Positive kernels for the spin-1 chain with Ising couplings (1/r)(3/4)^(r − 1) and a transverse field

Each site n ∈ ℤ has a spin Sₙ of length 1 (ħ = 1), and

H = Σₙ Σᵣ J(r) SˣₙSˣₙ₊ᵣ + Σₙ [−1.5 Sᶻₙ],

with J(r) = (1/r)(3/4)^(r − 1) for every r ≥ 1. Bound the ground-state energy per site, e, with no cut-off on the range.

Bounds are rounded outwards (lower ones down, upper ones up), and each term of a lower bound is rounded down. Gaps and percentages come from the printed numbers.

For a block of ℓ adjacent spins with total spin T, let Q(ℓ) = (Tˣ)² ≥ 0. Summed over positions, it holds each pair at distance r < ℓ with weight 2(ℓ − r), and each (Sˣₙ)² with weight ℓ. Since J = 1, 3/8, 3/16, 27/256, 81/1280, 81/2048, … is convex, the numbers a(ℓ) = [J(ℓ − 1) − 2J(ℓ) + J(ℓ + 1)]/2 are positive: a(4) = 51/2560, a(5) ≈ 0.00923, a(6) ≈ 0.00480, a(7) ≈ 0.00269, …. Per site, the sum of a(ℓ)Q(ℓ) over ℓ ≥ 4 is ½G(0) (Sˣₙ)² + Σᵣ G(r) SˣₙSˣₙ₊ᵣ, where G equals J for r ≥ 3 and continues inwards along a straight line, G(2) = 69/256, G(1) = 45/128 and G(0) = 111/256. G is called a positive kernel because this operator is nonnegative.

Taking that operator out of H leaves J − G = 83/128 at r = 1 and 27/256 at r = 2, the short-range terms, and the self-energy −(111/512) (Sˣₙ)². This is the sum of the translates of

K = (83/256) (Sˣ₁Sˣ₂ + Sˣ₂Sˣ₃) + (27/256) Sˣ₁Sˣ₃ − (1/2) (Sᶻ₁ + Sᶻ₂ + Sᶻ₃) − (37/512) [(Sˣ₁)² + (Sˣ₂)² + (Sˣ₃)²],

and so at least K's lowest level per site. The sectors of K begin at −1.67633 for even parity of the number of steps down from all spins up and −1.420 for odd. So e ≥ −1.6764.

A matrix-product state of bond dimension 24, with blocks of over 49 spins bounded piecewise by Cauchy–Schwarz, gives e ≤ −1.580. It has ⟨Q(4)⟩ = 1.35, ⟨Q(5)⟩ = 1.61, ⟨Q(6)⟩ = 1.86, ⟨Q(7)⟩ = 2.12 and ⟨Q(12)⟩ = 3.38. Its Σ a(ℓ)⟨Q(ℓ)⟩ over 4 ≤ ℓ ≤ 49 is 0.0687, which is 71% of the gap from −1.580 down to −1.6764.

Using only blocks with ℓ ≥ 6 gives G(0), …, G(4) ≈ 0.1819, 0.1582, 0.1345, 0.1107, 0.0870, so J − G ≈ 0.8418, 0.2405, 0.0768, 0.0185. Sharing each remaining term unevenly among its copies on five spins gives

K = 0.12 Sˣ₁Sˣ₂ + 0.3 Sˣ₂Sˣ₃ + 0.2918 Sˣ₃Sˣ₄ + 0.13 Sˣ₄Sˣ₅ + 0.07 Sˣ₁Sˣ₃ + 0.1005 Sˣ₂Sˣ₄ + 0.07 Sˣ₃Sˣ₅ + 0.0384 Sˣ₁Sˣ₄ + 0.0384 Sˣ₂Sˣ₅ + 0.0185 Sˣ₁Sˣ₅ − 0.01 Sᶻ₁ − 0.4 Sᶻ₂ − 0.66 Sᶻ₃ − 0.42 Sᶻ₄ − 0.01 Sᶻ₅ + 0.02 (Sˣ₁)² − 0.03 (Sˣ₂)² − 0.061 (Sˣ₃)² − 0.04 (Sˣ₄)² + 0.02 (Sˣ₅)².

The sectors of K begin at −1.61124 for even parity and −1.603 for odd. So e ≥ −1.6113 − 0.0003 (rounding of the couplings) = −1.6116.

Below, couplings that fit in a cluster are bounded by minimizing over density matrices with equal left and right marginals. The longer ones are each set to their least value, −J(r), or absorbed in a kernel that equals J at those distances. It is the straight line, or an optimized one that may hold any squares of weighted sums of 25 adjacent spins. A gap is the distance to −1.580 as a fraction of |e| ≈ 1.580.

spins | ΣJ beyond the cluster | bond by bond | gap | straight line | gap | optimized | gap | its time
3 | 0.47 | −2.093 | 32% | −1.660 | 5.1% | −1.645 | 4.1% | 0.08 s
4 | 0.29 | −1.892 | 20% | −1.629 | 3.1% | −1.619 | 2.5% | 0.1 s
5 | 0.18 | −1.776 | 12% | −1.611 | 2.0% | −1.604 | 1.5% | 2 s

Altogether −1.604 ≤ e ≤ −1.580. The lower bound comes from the table's optimized entry for five spins, by a separate certificate that is not printed. On five spins the optimized kernel leaves a gap of 0.024, 8.2 times smaller than the 0.196 from bounding far bonds one by one. The kernels there, and the uncertified means of SˣₙSˣₙ₊ᵣ, are:

r | J | straight-line G | optimized G | mean with the optimized G | in the trial state
0 | – | 0.182 | 0.130 | – | –
1 | 1.0 | 0.158 | 0.112 | −0.156 | −0.168
2 | 0.38 | 0.134 | 0.090 | 0.013 | 0.026
3 | 0.19 | 0.111 | 0.081 | 0.013 | −0.015
4 | 0.11 | 0.087 | 0.077 | −0.156 | 0.001